Bound states of a waveguide junction with four leads

↑ · · ↑
A B C D
↓ · · ↓

The lettered columns are 3, 3, 3 and 3 wide, and the row is 2 high. Each arrow continues its row or column to infinity. With hard walls, bound the eigenvalues λₙ of −∇² below the continuum.

Bounds are rounded outwards (lower ones down, upper ones up). Gaps and percentages come from the printed numbers.

The leads are 3 wide, so the continuum's edge is π²/9 = 1.096623. Cutting off the leads and separating these pieces, with Neumann conditions on all sides that aren't entirely wall, can only lower any level that lies below the edge:

piece | size | hard on | levels/π²
A | 3×2 | left | (1/6)² + 0 = 1/36; too high: (1/2)² + 0 = 1/4
BC | 6×2 | bottom, top | too high: 0 + (1/2)² = 1/4
D | 3×2 | right | (1/6)² + 0 = 1/36; too high: (1/2)² + 0 = 1/4

With two values below 1/9, at most two levels lie there. Hard walls around ABCD give 37/144, too high to show binding.

Cut each lead off. A hard wall at the cut raises the levels. A Robin wall with the coefficient κ = √(t − ε), where t is that lead's threshold, can only lower any level that lies below the energy ε. With ε at the edge, finite elements (Lehmann–Goerisch from below, Ritz from above) bracket the count:

lead kept, in widths | Robin levels ≥ | hard levels ≤ | count | time
0 | 0.8150, 0.8152, 2.551 | 2.536 | 0 to 2 | 0.3 s
1/2 | 0.9841, 0.9842, 1.481 | 1.279 | 0 to 2 | 0.4 s
3/2 | 1.029, 1.029, 1.177 | 1.069, 1.069, 1.420 | 2 | 0.3 s

Putting ε at each level gives the lower bounds below, and trial tails that decay at the rate κ give the upper ones. Binding is the edge minus the upper bound.

n | κ | lower | upper | binding/edge | gap/binding
1 | 0.2305 | 1.04343 | 1.04346 | 4.85% | 0.056%
2 | 0.2302 | 1.04356 | 1.04360 | 4.84% | 0.075%

So exactly two levels lie below the edge.